Kerr modes with pair creation on an open chain of four sites

The a are boson annihilation operators, with no limit on the numbers n = a†a. Enclose the lowest eigenvalue E₀ of
  (a) H = a₁†a₁ + 4a₂†a₂ + 4a₃†a₃ + a₄†a₄ + 2a₁†²a₁² + 2a₂†²a₂² + 2a₃†²a₃² + 2a₄†²a₄² − (4a₁a₂ + 2a₁² + 4a₂a₃ + 6a₂² + 4a₃a₄ + 6a₃² + 2a₄² + h.c.)
  (b) H = −8a₁†a₁ + 4a₂†a₂ + 4a₃†a₃ − 8a₄†a₄ + a₁†²a₁² + a₂†²a₂² + a₃†²a₃² + a₄†²a₄² − (3a₁a₂ + 8a₁² + 3a₂a₃ + 8a₂² + 3a₃a₄ + 8a₃² + 8a₄² + h.c.)
  (c) H = −8a₁†a₁ − 2a₂†a₂ − 2a₃†a₃ − 8a₄†a₄ + a₁†²a₁² + 2a₂†²a₂² + 2a₃†²a₃² + a₄†²a₄² − (a₁a₂ + 8a₁² + 2a₂a₃ + 4a₂² + a₃a₄ + 4a₃² + 8a₄² + h.c.)
  (d) H = a₁†a₁ + a₂†a₂ + a₃†a₃ + a₄†a₄ + 3a₁†²a₁² + 3a₂†²a₂² + 3a₃†²a₃² + 3a₄†²a₄² − (4a₁a₂ + 8a₁² + 2a₂a₃ + 4a₂² + 4a₃a₄ + 4a₃² + 8a₄² + h.c.)

Bounds are rounded outwards (lower ones down, upper ones up). Percentages come from the rounded numbers as printed.

(a) With |A|² = A†A, put each term that changes the n's into a square:
  (1/3)|4a₁ − 3a₂†|² = 3 + (16/3)a₁†a₁ + 3a₂†a₂ − (4a₁a₂ + h.c.)
  4|a₂ − a₃†|² = 4 + 4a₂†a₂ + 4a₃†a₃ − (4a₂a₃ + h.c.)
  4|a₃ − a₄†|² = 4 + 4a₃†a₃ + 4a₄†a₄ − (4a₃a₄ + h.c.)
  |−2 + a₁²|² = 4 + a₁†²a₁² − (2a₁² + h.c.)
  (3/2)|−4 + a₂²|² = 24 + (3/2)a₂†²a₂² − (6a₂² + h.c.)
  (3/2)|−4 + a₃²|² = 24 + (3/2)a₃†²a₃² − (6a₃² + h.c.)
  (2/15)|−5 + 3a₄²|² = 10/3 + (6/5)a₄†²a₄² − (2a₄² + h.c.)
Since a†²a² = n(n − 1), what is left is −199/3 and a function of each whole number n:
  n₁(n₁ − 1) − (13/3)n₁ ≥ −7, at n₁ = 3
  (1/2)n₂(n₂ − 1) − 3n₂ ≥ −6, at n₂ = 3
  (1/2)n₃(n₃ − 1) − 4n₃ ≥ −10, at n₃ = 4
  (4/5)n₄(n₄ − 1) − 3n₄ ≥ −22/5, at n₄ = 2
The squares are nonnegative, so adding all this gives E₀ ≥ −1406/15 ≥ −93.7334.

For an upper bound, take coherent states with α = (1.5, 2, 2, 1.5), which replace each a and a† by its α. Then ⟨H⟩ = 2.25 + 4·4 + 4·4 + 2.25 + 2·5.0625 + 2·16 + 2·16 + 2·5.0625 − 8·3 − 4·2.25 − 8·4 − 12·4 − 8·3 − 12·4 − 4·2.25 = −73.25.

Hence −93.7334 ≤ E₀ ≤ −73.25, a gap of 28% of the trial energy's depth below the vacuum (at 0).

(b) Take
  3|a₁ − a₂†|² = 3 + 3a₁†a₁ + 3a₂†a₂ − (3a₁a₂ + h.c.)
  3|a₂ − a₃†|² = 3 + 3a₂†a₂ + 3a₃†a₃ − (3a₂a₃ + h.c.)
  (1/2)|3a₃ − 2a₄†|² = 2 + (9/2)a₃†a₃ + 2a₄†a₄ − (3a₃a₄ + h.c.)
  (2/3)|−12 + a₁²|² = 96 + (2/3)a₁†²a₁² − (8a₁² + h.c.)
  (8/9)|−9 + a₂²|² = 72 + (8/9)a₂†²a₂² − (8a₂² + h.c.)
  (4/5)|−10 + a₃²|² = 80 + (4/5)a₃†²a₃² − (8a₃² + h.c.)
  (2/3)|−12 + a₄²|² = 96 + (2/3)a₄†²a₄² − (8a₄² + h.c.)
What is left is −352 and
  (1/3)n₁(n₁ − 1) − 11n₁ ≥ −289/3, at n₁ = 17
  (1/9)n₂(n₂ − 1) − 2n₂ ≥ −10, at n₂ = 9
  (1/5)n₃(n₃ − 1) − (7/2)n₃ ≥ −171/10, at n₃ = 9
  (1/3)n₄(n₄ − 1) − 10n₄ ≥ −80, at n₄ = 15
So E₀ ≥ −555.4334.

For an upper bound, take coherent states with α = (3.5, 3, 3, 3.5). Then ⟨H⟩ = −8·12.25 + 4·9 + 4·9 − 8·12.25 + 150.0625 + 81 + 81 + 150.0625 − 6·10.5 − 16·12.25 − 6·9 − 16·9 − 6·10.5 − 16·9 − 16·12.25 = −521.875.

Hence −555.4334 ≤ E₀ ≤ −521.875, a gap of 6.4% of the trial energy's depth below the vacuum (at 0).

(c) Take
  (1/6)|2a₁ − 3a₂†|² = 3/2 + (2/3)a₁†a₁ + (3/2)a₂†a₂ − (a₁a₂ + h.c.)
  2|a₂ − a₃†|² = 2 + 2a₂†a₂ + 2a₃†a₃ − (2a₂a₃ + h.c.)
  (1/2)|2a₃ − a₄†|² = 1/2 + 2a₃†a₃ + (1/2)a₄†a₄ − (a₃a₄ + h.c.)
  (2/3)|−12 + a₁²|² = 96 + (2/3)a₁†²a₁² − (8a₁² + h.c.)
  (4/3)|−3 + a₂²|² = 12 + (4/3)a₂†²a₂² − (4a₂² + h.c.)
  |−4 + a₃²|² = 16 + a₃†²a₃² − (4a₃² + h.c.)
  (2/3)|−12 + a₄²|² = 96 + (2/3)a₄†²a₄² − (8a₄² + h.c.)
What is left is −224 and
  (1/3)n₁(n₁ − 1) − (26/3)n₁ ≥ −182/3, at n₁ = 13
  (2/3)n₂(n₂ − 1) − (11/2)n₂ ≥ −85/6, at n₂ = 5
  n₃(n₃ − 1) − 6n₃ ≥ −12, at n₃ = 3
  (1/3)n₄(n₄ − 1) − (17/2)n₄ ≥ −117/2, at n₄ = 13
So E₀ ≥ −1108/3 ≥ −369.3334.

For an upper bound, take coherent states with α = (3.5, 2, 2, 3.5). Then ⟨H⟩ = −8·12.25 − 2·4 − 2·4 − 8·12.25 + 150.0625 + 2·16 + 2·16 + 150.0625 − 2·7 − 16·12.25 − 4·4 − 8·4 − 2·7 − 8·4 − 16·12.25 = −347.875.

Hence −369.3334 ≤ E₀ ≤ −347.875, a gap of 6.2% of the trial energy's depth below the vacuum (at 0).

(d) Take
  4|a₁ − a₂†|² = 4 + 4a₁†a₁ + 4a₂†a₂ − (4a₁a₂ + h.c.)
  2|a₂ − a₃†|² = 2 + 2a₂†a₂ + 2a₃†a₃ − (2a₂a₃ + h.c.)
  (1/3)|4a₃ − 3a₄†|² = 3 + (16/3)a₃†a₃ + 3a₄†a₄ − (4a₃a₄ + h.c.)
  (8/3)|−3 + a₁²|² = 24 + (8/3)a₁†²a₁² − (8a₁² + h.c.)
  2|−2 + a₂²|² = 8 + 2a₂†²a₂² − (4a₂² + h.c.)
  (2/5)|−5 + 2a₃²|² = 10 + (8/5)a₃†²a₃² − (4a₃² + h.c.)
  (8/3)|−3 + a₄²|² = 24 + (8/3)a₄†²a₄² − (8a₄² + h.c.)
What is left is −75 and
  (1/3)n₁(n₁ − 1) − 3n₁ ≥ −25/3, at n₁ = 5
  n₂(n₂ − 1) − 5n₂ ≥ −9, at n₂ = 3
  (7/5)n₃(n₃ − 1) − (19/3)n₃ ≥ −53/5, at n₃ = 3
  (1/3)n₄(n₄ − 1) − 2n₄ ≥ −4, at n₄ = 3
So E₀ ≥ −1604/15 ≥ −106.9334.

For an upper bound, take coherent states with α = (1.8, 1.6, 1.6, 1.8). Then ⟨H⟩ = 3.24 + 2.56 + 2.56 + 3.24 + 3·10.4976 + 3·6.5536 + 3·6.5536 + 3·10.4976 − 8·2.88 − 16·3.24 − 4·2.56 − 8·2.56 − 8·2.88 − 8·2.56 − 16·3.24 = −87.0528.

Hence −106.9334 ≤ E₀ ≤ −87.0528, a gap of 23% of the trial energy's depth below the vacuum (at 0).